Five neutrons in the 0i13/2 shell with a Gaussian force: bounds on the lowest I = 3/2 level

Five neutrons occupy one j = 13/2 orbit, a finite basis of 14 states, as in the simplest model of ¹⁸⁷Pb on a ¹⁸²Pb core. In MeV,
H = −2 n₀ − 1.4 n₂ − 0.85 n₄ − 0.59 n₆ − 0.49 n₈ − 0.47 n₁₀ − 0.51 n₁₂,
where n_J counts the pairs of angular momentum J = 0, 2, …, 12. The pair energies come, scaled and rounded, from an attraction ∝ exp(−r²/μ²) that is the same in all partial waves, with μ = 1 in units of the oscillator length. Bound E, the lowest of the three levels with total spin I = 3/2.

After allowing for any numerical error, bounds are rounded outwards (lower ones down, upper ones up), and the certificate's collected terms down. Gaps and percentages come from the printed numbers.

⟨H⟩ depends only on the mean n_J ≥ 0, so minimizing it under any conditions that every state obeys bounds E from below. There are 5·4/2 = 10 pairs, so E ≥ 10·(−2) = −20. Written as a sum over pairs, I² fixes X = 6 n₂ + 20 n₄ + 42 n₆ + 72 n₈ + 110 n₁₀ + 156 n₁₂ at I(I + 1) + 5·3·j(j + 1) = 15/4 + 2925/4 = 735. These sum rules give −12.98, at n₀ = 275/52 and n₁₂ = 245/52.

The square of the rank-k multipole operator (k = 2, …, 13) can't be negative. Recoupled into pairs, it is G_k = 5 + 2 Σ R_k(J) n_J ≥ 0, with R_k(J) = −14{13/2 13/2 J; 13/2 13/2 k} (a 6j symbol). With v particles unpaired (the seniority), the quasi-spin Casimir gives n₀ = (5 − v)(11 − v)/28. The levels divide into 1 with v = 3 and 2 with v = 5, so n₀ ≤ 4/7.

Of these 13 inequalities the minimum violates seven. Each step imposes the violated one that raises the bound most. Only the closest runners-up are named, and bounds come from the unrounded minima.
1. G₁₃ ≈ 5 − 2 n₀ − 1.3 n₂ − 0.4673 n₄ − 0.0885 n₆ − 0.008 n₈ − 0.0003 n₁₀ − 3×10⁻⁶ n₁₂ is −5.58 there. Imposing G₁₃ ≥ 0 gives E ≥ −8.89, at n₀ ≈ 2.32, n₆ ≈ 4.06 and n₁₂ ≈ 3.62. In its place, G₃ (which was −8.9) would give −9.47, n₀ ≤ 4/7 would give −10.32 and G₅ (which was −9.3) would give −10.50.
2. Imposing n₀ ≤ 4/7 gives E ≥ −8.67, at n₀ = 4/7, n₂ ≈ 1.69, n₄ ≈ 3.54 and n₁₂ ≈ 4.19. In its place, G₇ (which was −2.9) would give −8.84, G₁₁ (which was −3.0) would give −8.84 and G₅ (which was −2.4) would give −8.84.
3. G₃ = 5 − (48620 n₀ + 31603 n₂ + 2105 n₄ − 19994 n₆ − 16654 n₈ + 10725 n₁₀ + 17303 n₁₂)/24310 is −1.63 there. Imposing G₃ ≥ 0 gives E ≥ −8.60, at n₀ = 4/7, n₂ ≈ 2.84, n₆ ≈ 1.73, n₈ ≈ 1.34 and n₁₂ ≈ 3.52.
4. G₅ = 5 − (184756 n₀ + 39083 n₂ − 81415 n₄ − 2886 n₆ + 64614 n₈ − 60159 n₁₀ + 73931 n₁₂)/92378 is −1.04 there. Imposing G₅ ≥ 0 gives E ≥ −8.56, at n₀ = 4/7, n₂ ≈ 2.59, n₄ ≈ 0.254, n₆ ≈ 2.75 and n₁₂ ≈ 3.84.
Now all 13 hold, and G₁₃ is no longer tight. For a certificate, subtract the conditions with rounded multipliers, collect terms, and give all 10 pairs the lowest coefficient:
H ≥ H − 0.198 (4/7 − n₀) − 0.269 G₃ − 0.116 G₅ − 0.00517 (X − 735)
≥ 1.7618 − 1.0320 n₀ − 1.0323 n₂ − 1.0324 n₄ − 1.0321 n₆ − 0.9654 n₈ − 0.9956 n₁₀ − 1.0323 n₁₂
≥ 1.7618 − 10·1.0324 ≥ −8.57. The unrounded certificate, which isn't printed, proves the stronger −8.56.
Leaving out one group at a time, the linear program falls to −10.32 without the odd-rank G_k and to −8.81 without seniority, and can spare the even-rank G_k.

Trial states in this sector bound E from above. The one of seniority 3, with n_J ≈ 0.57, 0.40, 0.53, 3.09, 2.10, 1.64, 1.67, gives E ≤ −6.62. One of greatest G₂, with n_J ≈ 0.01, 1.04, 1.91, 1.35, 1.90, 2.02, 1.76, gives E ≤ −6.68. The best I = 3/2 vector in 101 determinants (60 ms), with n_J ≈ 0.0003, 1.20, 1.75, 1.35, 1.67, 2.44, 1.58, gives E ≤ −6.73. The best vector's excess of 1.84 MeV over −8.57 comes from the certificate's terms (multiplier times value in the unrounded state), led by 0.269·3.35 for G₃ (49%), 0.116·5.23 for G₅ (33%), 0.198·0.571 for (4/7 − n₀) (6%), 0.067·1.67 for n₈ (6%) and 0.0368·2.44 for n₁₀ (5%). The other 1% is rounding.

For O of the form a†a†a† (T1) or a†a†a (T2), the three-body terms of O†O + OO† ≥ 0 cancel, which leaves 34 matrix conditions on the n_J, of size ≤ 7. Step 4 violates 16, above all T2 at rank 7/2. That one implies −102 n₀ − 23 n₂ + 133 n₄ + 44 n₆ − 19 n₈ + 126 n₁₀ − 63 n₁₂ ≥ 0, where step 4 has −205, and this cut alone gives −8.35. With all 34, a minimum (uncertified) has n_J ≈ 0.57, 1.88, 1.10, 1.64, 0.92, 0.85, 3.03.
conditions | E ≥ | gap | time
sum rules | −12.98 | 408% | <1 ms
linear program | −8.56 | 120% | 1 ms
+ T1 | −8.56 | 120% | 20 ms
+ T2 | −8.09 | 89% | 60 ms
Gaps to the upper bound are shares of the 1.53 MeV spread of the pair energies. So −8.09 ≤ E ≤ −6.73 MeV, with the lower bound from the T2 row, whose own certificate isn't printed.

Nearby spins have these numbers of levels, two lower bounds and upper bound.
I | levels | linear program | + T1, T2 | E ≤
1/2 | 1 | −8.40 | −7.84 | −6.72
3/2 | 3 | −8.56 | −8.09 | −6.73
5/2 | 5 | −8.54 | −8.07 | −7.01
7/2 | 5 | −8.50 | −8.04 | −7.23
9/2 | 7 | −8.46 | −8.00 | −7.63
11/2 | 7 | −8.40 | −7.95 | −7.79
13/2 | 8 | −8.50 | −8.23 | −7.93
15/2 | 8 | −8.25 | −7.82 | −7.31
The ground state lies at or below −7.93. Run on all 22 possible spins, listed or not, the linear program leaves I ≤ 21/2 for it, the least bound among the rest being −7.84 at I = 23/2. Adding T1 and T2 leaves 3/2 ≤ I ≤ 13/2, the least bound among the rest being −7.84 at I = 1/2.